Gap of a valence-bond solid of spin 5/2

An infinite chain repeats the sites A, B, of spins 5/2, 5/2. H = Σhᵢ has P(4) + P(5) on AB and P(3) + P(4) + P(5) on BA, where P(J) projects two neighbours on total spin J. Bound the bulk gap Δ.

All bounds are rounded outwards (lower ones down, upper ones up). The percentage width comes from the printed bounds, as does the percentage after “at least”, which is rounded down.

The ground state Ω has n = 2, 3 spin-½ singlets on AB, BA, which caps J at 3, 2, and is unique by the AKLT argument. With x = Sᵢ·Sᵢ₊₁:
AB: J = 0, 1, 2, 3, 4, 5 has x = −35/4, −31/4, −23/4, −11/4, 5/4, 25/4, so h = −(4x + 35)(4x + 31)(4x + 23)(4x + 11)(8x − 55)/29030400
BA: J = 0, 1, 2, 3, 4, 5 has x = −35/4, −31/4, −23/4, −11/4, 5/4, 25/4, so h = (4x + 35)(4x + 31)(4x + 23)(48x² − 408x + 755)/12902400

Upper bounds. The single mode ΣuᵢSᵢᶻΩ is orthogonal to Ω. Sᵢᶻ raises a bond's total spin J by at most 1, so the bond costs K|uᵢ − uᵢ₊₁|², with K the product of the top J's probability, the mean squared matrix element and the first penalty. Correlations are ⟨SᵢᶻSⱼᶻ⟩ = (Sᵢ+1)(Sⱼ+1)/3 times −n/(n+2) for each bond between.
bond | J: probability | squared element | K | −n/(n+2)
AB | 0: 1/8, 1: 63/200, 2: 7/20, 3: 21/100 | 3 → 4: 20/21 | 1/5 | −1/2
BA | 0: 2/9, 1: 7/15, 2: 14/45 | 2 → 3: 27/20 | 21/50 | −3/5
For uᵢ = (−1)ⁱ a cell has energy 62/25 and squared norm 77/3, so Δ ≤ 186/1925. Optimizing a plane wave that alters Ω's matrix-product tensors on 1, 2, 3 sites (17, 98, 486 parameters, 1 s) gives Δ ≤ 0.0927, 0.0652, 0.0614 at a phase per cell of 0. On 2 sites, waves with Sᶻ = 0, 1, 2 give 0.0652, 0.0652, 0.168.

On three sites the penalized spins of the two bonds overlap by 6j symbols. The lowest sectors of h₁ + h₂ with several states in which both bonds can be penalized:
sites | total spin | bond spins | overlaps | least nonzero level
ABA | 3/2 | 4 × 3,4 | [[√21/14,1/14]] | (E − 1)(98E² − 196E + 87) = 0, E = (14 − √22)/14
ABA | 5/2 | 4,5 × 3,4,5 | [[19√7/84,1/4,√11/84], [5√77/252,√11/84,1/252]] | (E − 1)(98E² − 133E + 33)(98E² − 259E + 159) = 0, E = (19 − √97)/28
ABA | 7/2 | 4,5 × 3,4,5 | [[√77/14,1/2,1/7], [√77/21,1/7,1/42]] | (E − 1)(57624E⁴ − 230496E³ + 296254E² − 131516E + 9075) = 0, E = 0.08382
ABA | 9/2 | 4,5 × 3,4,5 | [[√35/28,19/28,√91/28], [√65/12,√91/28,1/12]] | (E − 1)(E − 2)(588E² − 1176E + 473) = 0, E = (42 − √345)/42
ABA | 11/2 | 4,5 × 3,4,5 | [[−√13/6,1/2,√14/6], [√182/18,√14/6,2/9]] | 1
ABA | 13/2 | 4,5 × 4,5 | [[−1/2,√3/2], [√3/2,1/2]] | 2
BAB has the same least levels as ABA.
Over all sectors, listed or not, the nonzero levels are at least 0.0838 on ABA and BAB. As H² ≥ Σ(hᵢ + hᵢ₊₁)² − Σhᵢ², and h² is at most its largest weight times h, H² ≥ γH holds with γ, set by AB, equal to 0.0838 + 0.0838 − 1, which is not positive.

Lower bounds. Let εₘ be the least nonzero level of m consecutive terms with open ends. Terms more than 1 apart commute, so their products are ≥ 0, and ‖h‖ ≤ 1. Squaring the block and adding its translates, as Knabe did, then gives Δ ≥ (mεₘ − 1)/(m − 1), which no length below makes positive. More flexibly, a semidefinite program makes Σᵢⱼhᵢhⱼ/(m − |i − j|) − γΣhᵢ/m + Y⊗1 − 1⊗Y ≥ 0 on the block, where Y acts on the excited states of m − 1 terms, within each total spin. Over all translates Y cancels and only distant products are missing, so H² ≥ γH and Δ ≥ γ.
m | largest matrix | εₘ ≥ | its total spin and sites | unknowns in Y | γ | seconds
2 | 6 | 0.0838 | 7/2, ABA | 5 | fails (≈ −0.83) | 0.05
3 | 24 | 0.0757 | 2, ABAB | 114 | fails (≈ −0.078) | 0.3
4 | 120 | 0.0739 | 7/2, ABABA | 2704 | 0.0463 | 9

What mattered at m = 4. Each version of that inequality is limited by a worst block state (uncertified), whose products at distance 0, 1, … add up to about the best γ, in units of its energy. With Y = 0 it has 17, 33, 33, 17% of its energy on successive terms (averaged over degenerate states), whereas Y forces equal shares, on average over where the block starts.
version | % of its energy in the leading parts of h | products by distance | γ
Y = 0 | AB(4): 44, BA(3): 40, BA(4): 10, AB(5): 6, the rest: <1 | 1.000, −1.338, 0.173, 0.005 | none
no products beyond distance 1 | AB(4): 40, BA(3): 36, BA(4): 13, AB(5): 10, the rest: 1 | 1.000, −1.302 | none
full | AB(4): 45, BA(3): 41, BA(4): 8, AB(5): 6, the rest: <1 | 1.0000, −1.1390, 0.1795, 0.0059 | 0.0463

So 0.0463 ≤ Δ ≤ 0.0614, a width of 25% of the upper bound. The bound from the best explicit u above is too high by at least 57%.